Beyond T2 with three-electron density matrices: H₂SiN⁻ with Si–N at 1.9 Å, (8e, 8o)

The model geometry is planar C2v, with these bond lengths in Å: Si–N 1.60; each Si–H 1.54. Angle: H1–Si–H2 101°. From there Si–N is set to 1.9 Å, the pieces moving rigidly. H is the Coulomb Hamiltonian of 8 electrons in the 8 natural orbitals of a ¹A₁ CASSCF/cc-pVDZ solution, with 8 inner orbitals (5 a₁, 1 b₁, 2 b₂) kept full. This finite model is defined by its integrals in double precision, and its lower bounds say nothing about the continuum.

Orbitals (C2v labels; main atomic weights):
1 (a₁): σ(Si–H); H 1s 47%, Si 3s 40%
2 (b₂): σ(Si–H); H 1s 67%, Si 3p 29%
3 (a₁): σ(Si–N); N 2p 56%, Si 3p 23%
4 (b₁): π(Si–N); Si 3p 54%, N 2p 45%
5 (b₁): π*(Si–N); N 2p 54%, Si 3p 46%
6 (a₁): σ*(Si–N); N 2p 38%, Si 3s 36%
7 (a₁): σ*(Si–N, Si–H); Si 3p 47%, H 1s 32%
8 (b₂): σ*(Si–H); Si 3p 50%, H 1s 32%, non-valence 13%

The determinant Φ with occupations |22220000⟩ lies at −344.3667 hartree. E is H's lowest singlet eigenvalue, in millihartree (mEh) from there, and −E will be called the correlation energy. How much of the gap that the two-electron conditions leave do the four three-electron conditions close, and which of them matter?

Energy bounds are rounded outwards (lower ones down, upper ones up). The gaps and percentages that follow come from the printed numbers, except the last sentence's shares, which are rounded to add up to 100%.

⟨H⟩ is linear in the one- and two-electron density matrices (the moments), so its minimum under conditions that every state obeys is a lower bound, here certified in interval arithmetic. The minimizing moments are called the optimum. With annihilators a, occupations n = a†a and their total N, ⟨B†B⟩ ≥ 0 for any linear combination B of monomials aa (D), a†a† (Q) or a†a (G). For aaa (T1) or a†aa (T2), the three-electron terms cancel in ⟨B†B + BB†⟩ ≥ 0. The moments are spin-invariant, and obey the sum rules ⟨X(N − 8)⟩ = ⟨XS_z⟩ = 0 for X = 1 or a†a.

Full CI (492 ¹A₁ functions) gives a state Ψ with the leading weights |22220000⟩ 0.846, |22202000⟩ 0.075, |22111100⟩ 0.031, |22020200⟩ 0.013, |22002200⟩ 0.0048, |11220101⟩ 0.0034. Ψ proves E ≤ −126.9125 and is numerically exact, so a lower bound's gap to that is its own slack. With two-electron moments alone:
conditions | E ≥ | gap | gap over −E | seconds
DQG | −141.53 | 14.6175 | 12% | 0.2
DQG+T1 | −132.30 | 5.3875 | 4.2% | 0.4
DQG+T1+T2 | −127.833 | 0.9205 | 0.73% | 2.4

T1 and T2 each ask only that a sum of two squares be positive. With three-electron moments as further unknowns, each square can be held positive alone: ⟨B†B⟩ ≥ 0 for B of type aaa (D3) and a†a†a† (Q3), which add up to T1, and a†aa (E3) and a†a†a (F3), which add up to T2. The sum rules, now also with X = a†a†aa, tie the 56 electron triples to the 28 pairs. The unknowns grow from 352 to 4,488, and the new conditions are matrices of these sizes, by spatial symmetry.
operators | a₁ | a₂ | b₁ | b₂
D3, Q3, spin 1/2 | 52 | 32 | 42 | 42
D3, Q3, spin 3/2 | 12 | 16 | 14 | 14
E3, F3, spin 1/2 | 160 | 96 | 128 | 128
E3, F3, spin 3/2 | 64 | 48 | 56 | 56

Each line below adds some of them to DQG+T1+T2. An eigenvalue is the least value of a condition's mean square over B with coefficients of norm 1, and the last column has those below −10⁻⁵ of the conditions left out, at the optimum found. That optimum is uncertified. Its three-electron moments do not enter ⟨H⟩ and need not be unique, so one violated inequality can sometimes be mended at no cost, even where the whole condition cannot.
added | E ≥ | gap over −E | share of the DQG+T1+T2 gap closed | seconds | eigenvalues
D3 and Q3 | −127.832 | 0.72% | 0.1% | 61 | E3 −0.0086, F3 −0.0089
E3 | −127.127 | 0.17% | 77% | 71 | D3 −0.00003, Q3 −0.0010, F3 −0.0017
F3 | −127.118 | 0.16% | 78% | 69 | D3 −0.00076, Q3 −0.00003, E3 −0.0010
E3 and F3 | −126.9585 | 0.036% | 95% | 73 | D3 −0.00002, Q3 −0.00003
all four | −126.9571 | 0.035% | 95% | 75 | –

With D3 and Q3, the optimum violates F3, for example on orbitals 3 [σ(Si–N)], 4 [π(Si–N)] and 8 [σ*(Si–H)]. Take B₁ = a†₄↑a†₄↓a₈↓ and B₂ = a†₃↑a†₃↓a₈↓.
rounded mean of | Ψ | optimum
B₁†B₁ = (1−n₄↑)(1−n₄↓)n₈↓ = n₈↓ − n₄↑n₈↓ − n₄↓n₈↓ + n₄↑n₄↓n₈↓ | 0.00067 | 0.00058
B₂†B₂ = (1−n₃↑)(1−n₃↓)n₈↓ | 0.00023 | 0.00022
B₁†B₂ = n₈↓a†₃↑a†₃↓a₄↓a₄↑ | 0.00010 | 0.00061
In the last column the cross term's size exceeds the Cauchy–Schwarz limit √(0.00058×0.00022) = 0.00036. For B = B₁ − B₂, ⟨B†B⟩ = 0.00058 + 0.00022 − 2×0.00061 = −0.00042, against 0.00070 in Ψ. T2 lets this pass, because the optimum's ⟨BB†⟩ is about 1.8, which makes up for it. Imposing this 2×2 block alone gains next to nothing.

With E3, the optimum violates F3, for example on orbitals 1, 2 [σ(Si–H)] and 3 [σ(Si–N)]. Take B₁ = a†₁↓a†₂↑a₂↓ and B₂ = a†₂↑a†₃↓a₂↓.
rounded mean of | Ψ | optimum
B₁†B₁ = (1−n₁↓)(1−n₂↑)n₂↓ = n₂↓ − n₁↓n₂↓ − n₂↑n₂↓ + n₁↓n₂↑n₂↓ | 0.00377 | 0.00368
B₂†B₂ = (1−n₂↑)n₂↓(1−n₃↓) | 0.00088 | 0.00058
B₁†B₂ = (1−n₂↑)n₂↓a†₃↓a₁↓ | −0.00153 | −0.00166
In the last column the cross term's size exceeds the Cauchy–Schwarz limit √(0.00368×0.00058) = 0.00146. For B = B₁ + 2B₂, ⟨B†B⟩ = 0.00368 + 4×0.00058 − 4×0.00166 = −0.00064, against 0.00117 in Ψ. T2 lets this pass, because the optimum's ⟨BB†⟩ is about 0.025, which makes up for it. Imposing this 2×2 block alone gains next to nothing.

With F3, the optimum violates E3, for example on orbitals 6 [σ*(Si–N)], 7 [σ*(Si–N, Si–H)] and 8 [σ*(Si–H)]. For B = a†₆↓a₈↑a₇↑, B†B = (1−n₆↓)n₇↑n₈↑ = n₇↑n₈↑ − n₆↓n₇↑n₈↑ has the mean 0.00005 in Ψ, but −0.00005 in that optimum. T2 lets this pass, because the optimum's ⟨BB†⟩ is about 0.039, which makes up for it. Imposing this inequality alone gains next to nothing.

The optima can be compared with Ψ. In this selection, n with no arrow counts both spins, and S is an orbital's spin.
rounded mean of | Ψ | all four | DQG+T1+T2 | DQG
n₁ | 1.982 | 1.982 | 1.981 | 1.974
n₂ | 1.974 | 1.974 | 1.973 | 1.970
n₃ | 1.923 | 1.923 | 1.919 | 1.912
n₄ | 1.797 | 1.796 | 1.797 | 1.781
n₅ | 0.202 | 0.202 | 0.201 | 0.215
n₆ | 0.088 | 0.088 | 0.092 | 0.102
n₇ | 0.020 | 0.020 | 0.020 | 0.025
n₈ | 0.016 | 0.016 | 0.016 | 0.021
a†₅↑a†₅↓a₄↓a₄↑ | −0.266 | −0.266 | −0.264 | −0.271
a†₆↑a†₆↓a₃↓a₃↑ | −0.127 | −0.127 | −0.130 | −0.133
a†₈↑a†₈↓a₂↓a₂↑ | −0.049 | −0.049 | −0.049 | −0.060
S₅·S₆ | −0.019 | −0.019 | −0.019 | −0.021
S₃·S₄ | −0.019 | −0.019 | −0.019 | −0.024

So −126.9571 ≤ E ≤ −126.9125. The three-electron conditions divide the gap by about 0.9205/0.0446 = 21, for 31 times the run time. What is left is the sum of the certificate's squares in Ψ. In the one found, before rounding, F3 holds 50%, E3 holds 44%, Q3 holds 3% and D3 holds 3%.